Cutting a 16-site piece of the square lattice into fragments: lower bounds in the Hubbard model

The sites, with one orbital each, lie on a square grid:

 1   2   3   4
 5   6   7   8   9  10
    11  12      13  14
    15  16

The 21 nearest-neighbour bonds are 1–2–3–4, 5–6–7–8–9–10, 11–12, 13–14, 15–16, 1–5, 2–6, 3–7, 4–8, 6–11, 7–12, 9–13, 10–14, 11–15 and 12–16. The Hamiltonian is H = −t Σ hᵢⱼ + U Σ nᵢ↑nᵢ↓, where hᵢⱼ = Σσ (c†ᵢσ cⱼσ + h.c.) hops along a bond. Here t = 1 and U = 12, so energies are in units of t.

We bound E₀, the lowest energy of this finite lattice model with 14 electrons, using interacting pieces of at most six sites.

Bounds are rounded outwards (lower ones down, upper ones up, after a tiny safety margin that can shift even round values). Gaps and percentages come from the printed numbers.

From above, the best determinant found, with Sᶻ = 3, gives −6.097 and a matrix-product state of bond dimension 200 gives E₀ ≤ −7.957, with a hopping energy of −10.9. For a lower bound, put xᵢ = nᵢ − 1 and qᵢ = xᵢ²/2. Since Σxᵢ = −2, the on-site terms equal 12Σqᵢ − 12, and any multiple μ(Σxᵢ + 2) can be subtracted. If H is cut into pieces, E₀ is at least the sum of their lowest eigenvalues, each taken over all electron numbers N and spins S (Anderson's bound).

Start with the bonds. Each term is shared equally among those of the 21 pieces that contain it. Here μ = −5.4, which leaves a constant of −1.2. Like pieces share a row.

piece | how many | N, S | energy ≥
−h₁₂ + 6q₁ + 4q₂ + 2.7x₁ + 1.8x₂ | 7 | 1, 1/2 | −0.752
−h₁₅ + 6(q₁ + q₅) + 2.7(x₁ + x₅) | 4 | 1, 1/2 | −0.701
−h₂₃ + 4(q₂ + q₃) + 1.8(x₂ + x₃) | 3 | 2, 0 | −0.829
−h₂₆ + 4q₂ + 3q₆ + 1.8x₂ + 1.35x₆ | 5 | 2, 0 | −0.916
−h₅₆ + 6q₅ + 3q₆ + 2.7x₅ + 1.35x₆ | 1 | 2, 0 | −0.807
−h₆₇ + 3(q₆ + q₇) + 1.35(x₆ + x₇) | 1 | 2, 0 | −1.001

So E₀ ≥ −1.2 − 7×0.752 − 4×0.701 − 3×0.829 − 5×0.916 − 0.807 − 1.001 = −18.143. The pieces' ground states disagree: ⟨q₂⟩ is 0.073 in {2, 3} but 0.262 in {1, 2} (the symmetry-averaged trial state has 0.115). Moving a little of a term to the piece where it contributes the higher energy raises the sum.

The next table tunes the shares, then adds a free-electron piece that spans the whole graph (its minimum is −Σ|one-electron levels|), and then lets overlapping pieces trade terms Sᵢ·Sⱼ, xᵢxⱼ and longer hops that cancel in the sum. Each entry has its own tuned μ. A linking piece is a bond that those rings miss, with its neighbours if that makes at most six.

pieces | how many | sites in each | equal | tuned | free piece | trades | gap/hopping energy | seconds
bonds | 21 | 2 | −17.88 | −17.66 | −15.66 | −15.66 | 71% | 2.0
stars (a site and its neighbours) | 16 | 3–5 | −12.39 | −10.98 | −10.98 | −10.75 | 26% | 5.8
connected triples | 38 | 3 | −13.92 | −13.08 | −12.97 | −12.47 | 41% | 11
squares with linking pieces | 7 | 4–6 | −10.72 | −9.99 | −9.99 | −9.91 | 18% | 5.8
connected sets of four | 68 | 4 | −13.39 | −9.89 | −9.89 | −9.71 | 16% | 180
fused squares (joined in pairs where they share a bond) with linking pieces | 6 | 4–6 | −10.06 | −8.96 | −8.96 | −8.88 | 8.5% | 25

For the fused squares with linking pieces, the three steps remove 52%, 0% and 4% of the equal shares' gap. The connected sets of four end above the squares with linking pieces, although the latter have up to six sites.

Here is a whole certificate on the fused squares with linking pieces, with the shares from the column “tuned” rounded. Here μ = −4.4, which leaves a constant of −3.2. One piece is left with no terms. A piece's slack is its mean in the trial state less its bound.

piece | copies | N, S | energy ≥ | slack
−(h₁₂ + h₁₅ + h₅₆) − 0.6h₂₃ − 0.9h₂₆ − 0.2h₃₇ − 0.3h₆₇ + 12(q₁ + q₅) + 10.2q₂ + 2.9q₃ + 6q₆ + 0.8q₇ + 4.4(x₁ + x₅) + 3.8x₂ + 0.9x₃ + 2.3x₆ + 0.2x₇ | 1 | 6, 0 | −1.370 | 0.205
−0.4h₂₃ − 0.1(h₂₆ + h₆₇) − h₃₄ − 0.8h₃₇ − 0.7h₄₈ − 0.6h₇₈ + 1.8q₂ + 9.1q₃ + 10.7q₄ + 0.5q₆ + 4.6q₇ + 4.5q₈ + 0.6x₂ + 3.5x₃ + 4x₄ + 0.2x₆ + 1.8x₇ + 1.7x₈ | 1 | 4, 0 | −1.136 | 0.192
−0.3h₄₈ − 0.4(h₇₈ + h₉,₁₀ + h₉,₁₃) − h₈₉ + 1.3(q₄ + q₇) + 7.5q₈ + 7.8q₉ + 2.3(q₁₀ + q₁₃) + 0.4x₄ + 0.5x₇ + 2.7x₈ + 2.6x₉ + 0.7(x₁₀ + x₁₃) | 1 | 5, 1/2 | −0.768 | 0.263
−0.6h₆₇ − (h₆,₁₁ + h₇,₁₂ + h₁₁,₁₂ + h₁₁,₁₅ + h₁₂,₁₆ + h₁₅,₁₆) + 5.5q₆ + 5.3q₇ + 12(q₁₁ + q₁₂ + q₁₅ + q₁₆) + 1.9(x₆ + x₇) + 4.4(x₁₁ + x₁₂ + x₁₅ + x₁₆) | 1 | 5, 1/2 | −1.702 | 0.328
−0.6(h₉,₁₀ + h₉,₁₃) − (h₁₀,₁₄ + h₁₃,₁₄) + 4.2q₉ + 9.7(q₁₀ + q₁₃) + 12q₁₄ + 1.8x₉ + 3.7(x₁₀ + x₁₃) + 4.4x₁₄ | 1 | 4, 0 | −0.826 | 0.057

So E₀ ≥ −3.2 − 1.370 − 1.136 − 0.768 − 1.702 − 0.826 = −9.002. The slacks add up to 1.045, which is this certificate's gap, and 31% of that lies in the piece on {6, 7, 11, 12, 15, 16}. The best entry in the table of all the cuts gives −8.88 ≤ E₀ ≤ −7.957.